Diffusion coefficient of a generalized exclusion process with up to 2 particles a site

Each site of an infinite chain holds 0 to 2 particles. Strings of adjacent sites change at these rates:
10 ⇌ 01: 4 both ways
11 ⇌ 02: 1/2 forward, 1 back
20 ⇌ 11: 1 forward, 1/2 back
21 ⇌ 12: 2 both ways
In equilibrium the sites are independent, and 0, 1, 2 have probabilities 8/13, 4/13, 1/13. Particles are conserved, so there is no gap: if nothing else is conserved, hydrodynamics predicts that a wave of small wave number k relaxes at the rate Dk². Bound the Green–Kubo coefficient D.

Bounds are rounded outwards (lower ones down, upper ones up). Percentages come from the printed bounds, and the one after “at least” is rounded down.

The density is 6/13, and the particle number's variance per site is χ = 68/169. By the Varadhan–Spohn formula, Dχ is the infimum of ΣPc(d + δG)². The sum is over the forward moves, of probability P, rate c and particle displacement d, and δG is the change in any weighted count G of local patterns. G = 0 gives Dχ ≤ (32/169)(4) + (16/169)(1/2) + (8/169) + (4/169)(2) = 152/169, so D ≤ 38/17.

Upper bounds. Let N count a pattern, with * for any site. Scaling one count optimally removes b²/A, where b = ΣPc·d·δG and A = ΣPc·δG². For G = N(12) − N(21), the flux Pc, in units of 1/28561, splits by (d, δG) as (1, −1): 960, (1, 0): 20248, (1, 1): 3840, (1, 2): 640. The distinct gains from a pattern of up to 3 sites that contains no 0, alone or less its mirror image:
G | b | A | D ≤
N(12) | 160/2197 | 240/2197 | 2.115
N(112) | 640/28561 | 0.04176 | 2.206
N(122) | 160/28561 | 0.01047 | 2.228
N(12) − N(21) | 320/2197 | 0.2577 | 2.031
N(112) − N(211) | 0.04482 | 0.08231 | 2.175
N(122) − N(221) | 320/28561 | 0.01704 | 2.217
Together, N(12) − N(21) and N(1*2) − N(2*1) have A = [[7360,−3456], [−3456,9088]]/28561 and b = (320/2197, 0). The weights −A⁻¹b = (−0.688, −0.262) remove b·A⁻¹b, and give D ≤ 1.987.

Lower bounds. Take other reversible rates a, of either sign, on the same moves, such that forward minus backward rates in a window equal h(window less its last site) − h(window less its first). Then ΣPa·δG = 0 for every G, and Cauchy–Schwarz gives Dχ ≥ (ΣPad)²/Σ(Pa²/c).
With each rule padded to 2 sites, take a = 4 for 10→01, 1 for 11→02, 2 for 20→11, −2 for 21→12. Then h = 4[1] + 2[2], where brackets test a pattern. So Dχ ≥ (152/169)²/(200/169), and D ≥ 722/425.
With each rule padded to 4 sites, take a = 26 for 0100→0010, 27 for 0101→0011, 20 for 0102→0012, 27 for 1100→1010, 28 for 1101→1011, 21 for 1102→1012, 20 for 2100→2010, 21 for 2101→2011, 14 for 2102→2012, 5 for 0110→0020, 8 for 0111→0021, 10 for 0112→0022, 2 for 1110→1020, 5 for 1111→1021, 7 for 1112→1022, −1 for 2110→2020, 2 for 2111→2021, 4 for 2112→2022, 10 for 0200→0110, 4 for 0201→0111, −2 for 0202→0112, 16 for 1200→1110, 10 for 1201→1111, 4 for 1202→1112, 20 for 2200→2110, 14 for 2201→2111, 8 for 2202→2112, −4 for 0210→0120, 4 for 1211→1121, 4 for 1212→1122, 4 for 2211→2121, 4 for 2212→2122, and otherwise 0. Then h = 26[*1*] + [*11] − 6[*12] + 10[*2*] + 6[*21] + 10[*22] − [1*1] + 6[1*2] + [11*] − 6[111] − 11[112] + 6[12*] − [121] − 12[122] + 6[2*1] + 12[2*2] − 6[21*] − 11[211] − 10[212] + 10[22*] − 12[221] − 22[222]. So Dχ ≥ (976/169)²/(43.32), and D ≥ 1.913.

Optimizing over all patterns, or all such rates, within a window:
sites | independent choices of a | D ≥ | D ≤ | seconds
2 | 2 | 1.700 | 2.031 | 0.01
3 | 2 | 1.700 | 1.986 | 0.01
4 | 8 | 1.915 | 1.976 | 0.1
5 | 16 | 1.928 | 1.973 | 0.8
6 | 54 | 1.958 | – | 0.6

So 1.958 ≤ D ≤ 1.973, a width of 0.76% of the upper bound. The uncorrelated estimate G = 0 is too high by at least 13%. With the same rates at other densities (a on 5 sites, G on 4):
density | bound from G = 0 | D ≥ | D ≤
38/685 | 3.648 | 3.636 | 3.639
14/85 | 3.114 | 3.038 | 3.051
30/29 | 1.513 | 1.056 | 1.110
198/125 | 1.429 | 1.229 | 1.244